Three different atoms in a one-dimensional trap

Atoms A, B and C of masses 1, 2 and 4 move on a continuous line, each in a harmonic trap with ħ = ω = 1. Pairs repel by gδ(x − x′), with g(AB) = 5, g(AC) = 3 and g(BC) = 2. E is the lowest level of even parity of the internal motion, without the centre of mass's ½.

Bounds are rounded outwards (lower ones down, upper ones up). Gaps come from the printed numbers.

In mass-scaled coordinates this is a plane oscillator, where a pair of reduced mass μ makes a δ line of strength γ = g√μ: 5√(2/3) = 4.0825 for AB, 3√(4/5) = 2.6833 for AC and 2√(4/3) = 2.3094 for BC. Each ordering fills a wedge of angle φ, with cos²φ = (2/3) × (4/5)/1² = 8/15 (43.089°) for BAC, cos²φ = (2/3) × (4/3)/2² = 2/9 (61.874°) for ABC and cos²φ = (4/5) × (4/3)/4² = 1/15 (75.037°) for ACB. Free levels are 1, 3, 3, 3, 5, 5, 5, 5, …, and hard cores on all three pairs give 1 + 180°/75.037° in ACB, so 1 ≤ E ≤ 3.399.

In the free state with (0, 0) quanta along and across AB, √π V = 4.0825 + 2.6833 + 2.3094 ≈ 9.075, so first order estimates 1 + 9.075/√π = 6.120, beyond even the hard-core value.

Weinstein weakens each line by letting it act on only n Hermite modes. With G their free resolvent, each negative eigenvalue of 1/γ + G(ε) is a level lifted above ε. Take ε = 2.3 and the mode exp(−x²/2), which leaves 1.8 for the motion across. On one line G = Γ(−0.65)/2Γ(−0.15) = 0.2641. Between lines √π G = Σⱼ C(2j, j) 4⁻ʲ cos²ʲφ/(2j + 1 − ε):
AB and AC: −1/1.3 + (4/15)/0.7 + (8/75)/2.7 + (32/675)/4.7 + (224/10125)/6.7 + …, so the whole series gives G = −0.1881
AB and BC: −1/1.3 + (1/9)/0.7 + (1/54)/2.7 + (5/1458)/4.7 + 0.000667/6.7 + …, so G = −0.3401
AC and BC: −1/1.3 + (1/30)/0.7 + (1/600)/2.7 + (1/10800)/4.7 + 5.40×10⁻⁶/6.7 + …, so G = −0.4068.
On AB, AC and BC, 1/γ + G = [[0.2449 + 0.2641, −0.1881, −0.3401], [−0.1881, 0.3727 + 0.2641, −0.4068], [−0.3401, −0.4068, 0.4330 + 0.2641]], with eigenvalues −0.010, 0.745 and 1.11. Of one free level under 2.3, none can stay, so E ≥ 2.3. At 2.35, [[0.558, −0.155, −0.317], [−0.155, 0.686, −0.389], [−0.317, −0.389, 0.747]] lifts zero of one, too few.

Rayleigh–Ritz with polynomials in each wedge's polar coordinates gives upper bounds. Gaps are relative to the shift from 1, about 1.79.
n | trial functions | lower | upper | gap | time
1 | 7 | 2.30 | 2.95 | 36% | 0.12 s
2 | 19 | 2.748 | 2.789 | 2.3% | 0.14 s
4 | 61 | 2.7812 | 2.7868 | 0.31% | 0.17 s
8 | 127 | 2.7854 | 2.7868 | 0.078% | 0.24 s
16 | 271 | 2.78640 | 2.78677 | 0.021% | 0.49 s
32 | 433 | 2.78665 | 2.78677 | 0.0067% | 1.5 s
So 2.78665 ≤ E ≤ 2.78677. Eight modes give 2.235 without AB (whose trial ⟨V⟩ is 0.084), 2.217 without AC (whose trial ⟨V⟩ is 0.177) and 2.094 without BC (whose trial ⟨V⟩ is 0.283).

The same methods enclose the other low levels of this symmetry.
level | free | bounds (lower at n = 8) | all cores hard
second | 3 | [3.529549, 3.529595] | 1 + 180°/61.874° ≈ 3.909 in ABC
third | 3 | [4.32834, 4.32850] | 1 + 180°/43.089° ≈ 5.177 in BAC
fourth | 3 | [4.6687, 4.6730] | 3 + 180°/75.037° ≈ 5.399 in ACB
fifth | 5 | [5.350593, 5.350598] | 1 + 360°/75.037° ≈ 5.798 in ACB
sixth | 5 | [5.50103, 5.50118] | 3 + 180°/61.874° ≈ 5.909 in ABC

Scaling all couplings:
g(AB), g(AC), g(BC) | lower at n = 16 | upper
0.5, 0.3, 0.2 | 1.439883 | 1.439916
2.5, 1.5, 1 | 2.35394 | 2.35432
10, 6, 4 | 3.08612 | 3.08633
50, 30, 20 | 3.340078 | 3.340128